Interstitial ordering on the sodalite net, with a hard core, V₃, V₄ and V₅

The infinite sodalite net has sites (2,1,0), (1,2,0), (2,0,1), (0,2,1), (1,0,2), (0,1,2), repeated with periods (2,2,2), (2,−2,2) and (−2,2,2), with metric R² = x² + y² + z². Each site has an occupation n = 0 or 1, and H = Σ V nᵢnⱼ, counting each pair once, with couplings labelled by symmetry class. No two particles may form a pair of class 1 or 2. The particles model guest atoms in the tetrahedral holes of a bcc metal, ignoring any lower symmetry of the host.

class | R² | example | pairs per site
1 | 2 | (2,1,0) to (1,2,0) | 2
2 | 4 | (2,−1,0) to (2,1,0) | 1
3 | 6 | (1,2,0) to (2,0,1) | 4
4 | 8 | (2,1,0) to (0,1,2) | 2
5 | 10 | (−2,1,0) to (1,2,0) | 4

Bound the least energy per site E₀ at each filling θ from 0 to close packing, for (V₃, V₄, V₅) = (5, 4, 1), (6, −4, 1), (8, −3, 8), (3, −2, 2) and (10, 9, −8).

With spatial averages θ = ⟨n⟩ and P = ⟨nᵢnⱼ⟩, the energy per site is E = 4V₃P₃ + 2V₄P₄ + 4V₅P₅. An inequality that holds in every state of a small cluster can be averaged over all the cluster's symmetry images. That makes it a linear constraint on these moments in any configuration, periodic or not. Below, a, b, c, … are the values on a cluster's sites, in order, and brackets give the classes of their pairs. Coexisting domains of two structures attain the chord between their points (θ, E). Kanamori's method proves a chord to be E₀ by writing E minus the chord as a sum of nonnegative terms.

For (5, 4, 1), E = 20P₃ + 8P₄ + 4P₅. A search of periodic cells suggests these structures, with moments (θ, P₃, P₄, P₅):
I: the empty lattice; (0, 0, 0, 0); E = 0
II: particles only at (2,1,0), with periods (2,2,2), (2,−2,2), (−2,2,2) (6-site cell); (1/6, 0, 0, 0); E = 0
III: particles only at (2,0,−1), (1,2,0), (0,1,2), with periods (2,2,2), (2,−2,2), (4,0,−4) (12-site cell); (1/4, 1/12, 0, 1/12); E = 2

Chord I–II is exact, as E = 20P₃ + 8P₄ + 4P₅ ≥ 0.
On the 6-site cluster a (2,0,−1), b (2,−1,0), c (2,1,0), d (1,2,0), e (3,2,0), f (2,0,1) [ab, ac, af, bc, bf, cd, ce, cf, de excluded; ad, ae, df, ef in class 3; bd, be in 5], the integer N = a+b+c+d+e+f has ⟨N⟩ = 6θ and ⟨N²⟩ = 6θ + 8P₃ + 4P₅, so (N−1)(N−2) ≥ 0 gives L₁ = 1 − 6θ + 4P₃ + 2P₅ ≥ 0.
On the regular hexagon a (2,1,0), b (1,2,0), c (2,0,1), d (0,2,1), e (1,0,2), f (0,1,2) [ab, ac, bd, ce, df, ef excluded; ad, ae, bc, bf, cf, de in 3; af, be, cd in 4], N = a+b+c+d+e+f has ⟨N⟩ = 6θ and ⟨N²⟩ = 6θ + 12P₃ + 6P₄, so (N−1)(N−2) ≥ 0 gives L₂ = 1 − 6θ + 6P₃ + 3P₄ ≥ 0.
Chord II–III is exact, as E − (24θ − 4) = 2L₁ + 2L₂ + 2P₄ ≥ 0.
On the square a (2,0,−1), b (2,−1,0), c (2,1,0), d (2,0,1) [all pairs excluded], only one particle fits, so L₃ = 1 − 4θ ≥ 0.
Also 1/4 − θ = (1/4)L₃, so III is close-packed.

So at chemical potential μ the ground state has θ = 1/6 for 0 < μ < 24. A linear program at fixed θ also bounds E₀, starting from the range that the one-site moment leaves each term alone (Fréchet's inequalities). The table gives its bound at the θ of II and III as larger clusters are admitted, and the worst gap there, relative to |E| = 2 of III.

θ | 1/6 | 1/4 | gap
each term alone (Fréchet) | 0 | 0 | 100%
plus L on ≤ 4 sites | 0 | 0 | 100%
plus L on ≤ 6 sites | 0 | 2 | 0

For (6, −4, 1), E = 24P₃ − 8P₄ + 4P₅. The candidates are:
I: θ = 0, E = 0
IV: particles only where y ≡ 1 mod 4 (12-site cell); (1/6, 0, 1/6, 0); E = −4/3
V: particles only at (2,1,0), (−1,2,0), (0,−2,1), (−2,0,1), (3,0,2), (0,1,2), with periods (4,4,0), (4,0,4), (0,4,4) (24-site cell); (1/4, 1/16, 1/8, 1/8); E = 1

On the tetrahedron a (1,−2,0), b (2,1,0), c (2,0,1), d (1,0,2) [bc, cd excluded; ac, bd in 3; ad in 4; ab in 5], N = b+c+d−a has ⟨N⟩ = 2θ and ⟨N²⟩ = 4θ − 2P₄ − 2P₅, so N(N−1) ≥ 0 gives L₄ = θ − P₄ − P₅ ≥ 0.
Chord I–IV is exact, as E + 8θ = 8L₄ + 24P₃ + 12P₅ ≥ 0.
Chord IV–V is exact, as E − (28θ − 6) = 6L₁ + 8L₄ ≥ 0.
So θ = 1/6 for −8 < μ < 28.

For (8, −3, 8), E = 32P₃ − 6P₄ + 32P₅. The candidates are:
I: θ = 0, E = 0
IV: θ = 1/6, E = −1
VI: particles only at (2,1,0), (1,0,2), (0,2,3), with periods (4,0,0), (0,4,0), (0,0,4) (12-site cell); (1/4, 1/8, 0, 0); E = 4

Chord I–IV is exact, as E + 6θ = 6L₄ + 32P₃ + 38P₅ ≥ 0.
On the tetrahedron a (2,−1,0), b (2,1,0), c (1,2,0), d (1,0,2) [ab, bc excluded; ad, bd in 3; cd in 4; ac in 5], N = a+b+c−d has ⟨N⟩ = 2θ and ⟨N²⟩ = 4θ − 4P₃ − 2P₄ + 2P₅, so N(N−1) ≥ 0 gives L₅ = θ − 2P₃ − P₄ + P₅ ≥ 0.
Chord IV–VI is exact, as E − (60θ − 11) = 11L₁ + 6L₅ + 4P₅ ≥ 0.
So θ = 1/6 for −6 < μ < 60. At θ = 1/4 the linear program's bound, with Fréchet's inequalities always kept, drops from 4 to −3/2 without L₁ and 5/2 without L₅. No other single L matters there.

For (3, −2, 2), E = 12P₃ − 4P₄ + 8P₅. The candidates are:
I: θ = 0, E = 0
IV: θ = 1/6, E = −2/3
VII: particles only at (1,0,−2), (0,2,−1), (2,1,0), (0,1,2), (2,0,3), (1,2,4), with periods (0,4,0), (4,0,4), (4,0,−4) (24-site cell); (1/4, 1/12, 1/8, 1/12); E = 7/6

Chord I–IV is exact, as E + 4θ = 4L₄ + 12P₃ + 12P₅ ≥ 0.
On a (−2,1,0), b (2,1,0), c (−1,2,0), d (1,2,0), e (0,−2,1), f (−2,0,1), g (2,0,1), k (0,2,1), l (0,−1,2), m (−1,0,2), o (1,0,2), p (0,1,2), add these lines, whose means follow the arrows:
  2k + a + b + c + d + f + g → 8θ
  −(ak + am + bk + bo + cf + dg + km + ko) → −8P₃
  −(ap + bp + cm + do + ef + eg + fk + gk) → −8P₄
  −(ad + bc) − 2kl → −4P₅
  ae + be − (cl + dl) → 0, in a further class 7, with R² = 14
Over 208 allowed states the least sum is 0, so L₆ = 2θ − 2P₃ − 2P₄ − P₅ ≥ 0.
On a (2,0,−1), b (0,2,−1), c (2,−1,0), d (2,1,0), e (−1,2,0), f (1,2,0), g (2,0,1), k (0,2,1), l (0,−1,2), m (−1,0,2), o (1,0,2), p (0,1,2), add:
  −(d + f + g + k + o + p) → −6θ
  −(af + bd + co + ep + gl + km) → −6P₃
  −(dp + fo + gk) − 3(ab + cl + em) → −12P₄
  ao + bp + cf + de + gm + kl → 6P₅
Over 110 allowed states the least sum is −3, so L₇ = 1 − 2θ − 2P₃ − 4P₄ + 2P₅ ≥ 0.
Chord IV–VII is exact, as E − (22θ − 13/3) = (11/3)L₁ + (2/3)L₆ + (2/3)L₇ ≥ 0.
So θ = 1/6 for −4 < μ < 22. At θ = 1/4 the linear program's bound drops from 7/6 to −1/9 without L₁, 8/7 without L₆ and 9/8 without L₇. No other single L matters there.

For (10, 9, −8), E = 40P₃ + 18P₄ − 32P₅. The candidates are:
I: θ = 0, E = 0
VIII: particles only at (0,2,−1), (3,0,2), (0,1,2), with periods (2,2,2), (4,0,−4), (0,4,−4) (18-site cell); (1/6, 0, 0, 1/12); E = −8/3
IX: particles only at (3,2,0), (0,2,1), (0,−1,2), (3,0,2), with periods (2,2,2), (4,0,−4), (0,4,−4) (18-site cell); (2/9, 1/36, 1/18, 1/9); E = −13/9
X: particles only at (1,0,−2), (2,−1,0), (1,2,0), (0,−2,1), (0,1,2), (2,0,3), with periods (4,4,0), (4,0,4), (0,4,4) (24-site cell); (1/4, 1/16, 1/24, 1/8); E = −3/4

On (2,−1,0), (1,2,0), (3,2,0) [bc excluded; ab, ac in 5], (b+c−a)(b+c−a−1) ≥ 0 gives L₈ = θ − 2P₅ ≥ 0.
Chord I–VIII is exact, as E + 16θ = 16L₈ + 40P₃ + 18P₄ ≥ 0.
On a (1,0,−2), b (0,1,−2), c (2,0,−1), d (0,2,−1), e (2,−1,0), f (2,1,0), g (1,2,0), k (3,2,0), l (2,3,0), m (2,0,1), o (0,2,1), p (1,0,2), r (0,1,2), add:
  4e − (a + b + c + d + m + o + p + r) − 2(f + g) → −8θ
  ad + af + bc + bg + cg + ck + df + dl + fo + fp + gm + gr + km + lo + mr + op → 16P₃
  ag + bf + fr + gp → 4P₄
  −(cl + dk + ko + lm) − 4eg → −8P₅
  al + ao + bk + bm + cr + dp + kr + lp − 4(de + eo) → 0, in class 7
Over 255 allowed states the least sum is −2, so L₉ = 1 − 4θ + 8P₃ + 2P₄ − 4P₅ ≥ 0.
Chord VIII–IX is exact, as E − (22θ − 19/3) = (16/3)L₂ + 14L₈ + L₉ ≥ 0.
Chord IX–X is exact, as E − (25θ − 7) = L₁ + 6L₂ + 17L₈ ≥ 0.
So θ = 1/6 for −16 < μ < 22 and θ = 2/9 for 22 < μ < 25. At θ = 1/6 the linear program's bound drops from −8/3 to −11/3 without L₈. No other single L matters there.

The searches whose results were kept took 0.5 s, with candidate clusters and inequalities already listed.